A local energy with a node for a well with exponential walls

(a) A particle on the line has H = −d²/dx² + V with V = (1/2)e^(−2x) − (1/2)e^(−x) + 9e^(2x) (ħ²/2m = 1). E₀ < E₁ < … are its levels. Bound the excited level E₁.
(b) As in (a), with V = (1/2)e^(−2x) − e^(−x) + 9e^(2x).

Bounds are rounded outwards (lower ones down, upper ones up). Gaps and percentages come from the rounded numbers as printed.

(a) Put y = e^(−x) > 0, so that y′ = −y and V = y²/2 − y/2 + 9/y².

Let ξ = P exp(−∫W dx) have one node. States that vanish at ξ's node form a subspace of codimension one, on which Barta's argument works on each side, so E₁ ≥ inf U with U = Hξ/ξ = V + W′ − W² + (2WP′ − P″)/P. W is chosen to cancel the pole, and primes mean d/dx.

Take P = y − 5/2 and W = 35/(12y) − 2y/3. Then
  2WP′ − P″ = 4y²/3 − y − 35/6 = (4y/3 + 7/3)(y − 5/2)
  V + W′ − W² = y²/18 + y/6 + 35/9 + 35/(12y) + 71/(144y²)
  U = y²/18 + 3y/2 + 56/9 + 35/(12y) + 71/(144y²)
  y²(U − 32/3) = y⁴/18 + 3y³/2 − 40y²/9 + 35y/12 + 71/144 = y(y − 3/2)²(y/18 + 5/3) + (31/72)(y − 1)² + y/36 + 1/16 ≥ 0
so E₁ ≥ 32/3 > 10.66.

Take P = y − 11/5 and W = −7y/10 − 3/10 + 737/(250y). Then
  2WP′ − P″ = 7y²/5 − 2y/5 − 737/125 = (7y/5 + 67/25)(y − 11/5)
  V + W′ − W² = y²/100 − 11y/50 + 10093/2500 + 2948/(625y) + 19331/(62500y²)
  U = y²/100 + 59y/50 + 16793/2500 + 2948/(625y) + 19331/(62500y²)
  y²(U − 23/2) = y⁴/100 + 59y³/50 − 11957y²/2500 + 2948y/625 + 19331/62500 = (y − 2)²(y²/100 + 61y/50 + 143/2500) + 41y/625 + 5031/62500 ≥ 0
so E₁ ≥ 23/2 = 11.5.

Upper bound. The eigenvalues of H on any two-dimensional subspace, its Ritz values, lie above E₀ and E₁ in turn. Take φ = y^(7/2) e^(−3y/2) and the orthogonal χ = (y − 7/3)φ. Matrix elements are taken as (g, Hh) = ∫(g′h′ + Vgh). Averaging over the normalized φ², ⟨yⁿ⁺¹⟩/⟨yⁿ⟩ = (n + 7)/3, so ⟨1/y²⟩ = 3/10, ⟨1/y⟩ = 1/2, ⟨y⟩ = 7/3, ⟨y²⟩ = 56/9, ⟨y³⟩ = 56/3 and ⟨y⁴⟩ = 560/9. Then
  (φ, Hφ) = ⟨11y²/4 − 11y + 49/4 + 9/y²⟩ = 154/9 − 77/3 + 49/4 + 27/10 = 1151/180
  (φ, Hχ) = ⟨11y³/4 − 227y²/12 + 497y/12 − 343/12 + 9/y − 21/y²⟩ = 154/3 − 3178/27 + 3479/36 − 343/12 + 9/2 − 63/10 = −31/270
  (χ, Hχ) = ⟨11y⁴/4 − 161y³/6 + 842y²/9 − 2401y/18 + 2725/36 − 42/y + 49/y²⟩ = 1540/9 − 4508/9 + 47152/81 − 16807/54 + 2725/36 − 21 + 147/10 = 17009/1620
  ‖χ‖² = ⟨y² − 14y/3 + 49/9⟩ = 56/9 − 98/9 + 49/9 = 7/9
The Ritz values solve (E − 1151/180)(E − 17009/1260) = 961/56700, so E₀ ≤ 12533/1260 − √((373/105)² + 961/56700) < 6.40 and E₁ ≤ 12533/1260 + √((373/105)² + 961/56700) < 13.51.

So 11.50 ≤ E₁ ≤ 13.51, a gap of 31% of the spacing E₁ − E₀ (6.56). Numerically (uncertified) E₁ ≈ 12.810. On the same scale the lower bounds 10.66 and 11.50 miss it by 33% and 20%, and the upper by 11%.

(b) Put y = e^(−x) > 0, so that y′ = −y and V = y²/2 − y + 9/y².

Take P = y − 12/5 and W = 354/(125y) − 7y/10. Then
  2WP′ − P″ = 7y²/5 − y − 708/125 = (7y/5 + 59/25)(y − 12/5)
  V + W′ − W² = y²/100 − 3y/10 + 2478/625 + 354/(125y) + 15309/(15625y²)
  U = y²/100 + 11y/10 + 3953/625 + 354/(125y) + 15309/(15625y²)
  y²(U − 25199/2500) = y⁴/100 + 11y³/10 − 9387y²/2500 + 354y/125 + 15309/15625 = (y − 9/5)²(y²/100 + 142y/125 + 189/625) + 6y/25 ≥ 0
so E₁ ≥ 25199/2500 > 10.07.

Take P = y − 9/4 and W = −7y/10 − 9/40 + 117/(40y). Then
  2WP′ − P″ = 7y²/5 − 11y/20 − 117/20 = (7y/5 + 13/5)(y − 9/4)
  V + W′ − W² = y²/100 − 123y/200 + 6471/1600 + 3393/(800y) + 711/(1600y²)
  U = y²/100 + 157y/200 + 10631/1600 + 3393/(800y) + 711/(1600y²)
  y²(U − 52/5) = y⁴/100 + 157y³/200 − 6009y²/1600 + 3393y/800 + 711/1600 = (y − 7/3)²(y²/100 + 499y/600 + 341/4800) + 121y/2700 + 311/5400 ≥ 0
so E₁ ≥ 52/5 = 10.4.

Upper bound. Take φ = y^(7/2) e^(−3y/2) and the orthogonal χ = (y − 7/3)φ. Averaging over the normalized φ², ⟨yⁿ⁺¹⟩/⟨yⁿ⟩ = (n + 7)/3, so ⟨1/y²⟩ = 3/10, ⟨1/y⟩ = 1/2, ⟨y⟩ = 7/3, ⟨y²⟩ = 56/9, ⟨y³⟩ = 56/3 and ⟨y⁴⟩ = 560/9. Then
  (φ, Hφ) = ⟨11y²/4 − 23y/2 + 49/4 + 9/y²⟩ = 154/9 − 161/6 + 49/4 + 27/10 = 941/180
  (φ, Hχ) = ⟨11y³/4 − 233y²/12 + 511y/12 − 343/12 + 9/y − 21/y²⟩ = 154/3 − 3262/27 + 3577/36 − 343/12 + 9/2 − 63/10 = −68/135
  (χ, Hχ) = ⟨11y⁴/4 − 82y³/3 + 863y²/9 − 1225y/9 + 2725/36 − 42/y + 49/y²⟩ = 1540/9 − 4592/9 + 48328/81 − 8575/27 + 2725/36 − 21 + 147/10 = 15119/1620
  ‖χ‖² = ⟨y² − 14y/3 + 49/9⟩ = 56/9 − 98/9 + 49/9 = 7/9
The Ritz values solve (E − 941/180)(E − 15119/1260) = 4624/14175, so E₀ ≤ 10853/1260 − √((237/70)² + 4624/14175) < 5.18 and E₁ ≤ 10853/1260 + √((237/70)² + 4624/14175) < 12.05.

So 10.40 ≤ E₁ ≤ 12.05, a gap of 26% of the spacing E₁ − E₀ (6.43). Numerically (uncertified) E₁ ≈ 11.476. On the same scale the lower bounds 10.07 and 10.40 miss it by 22% and 17%, and the upper by 8.9%.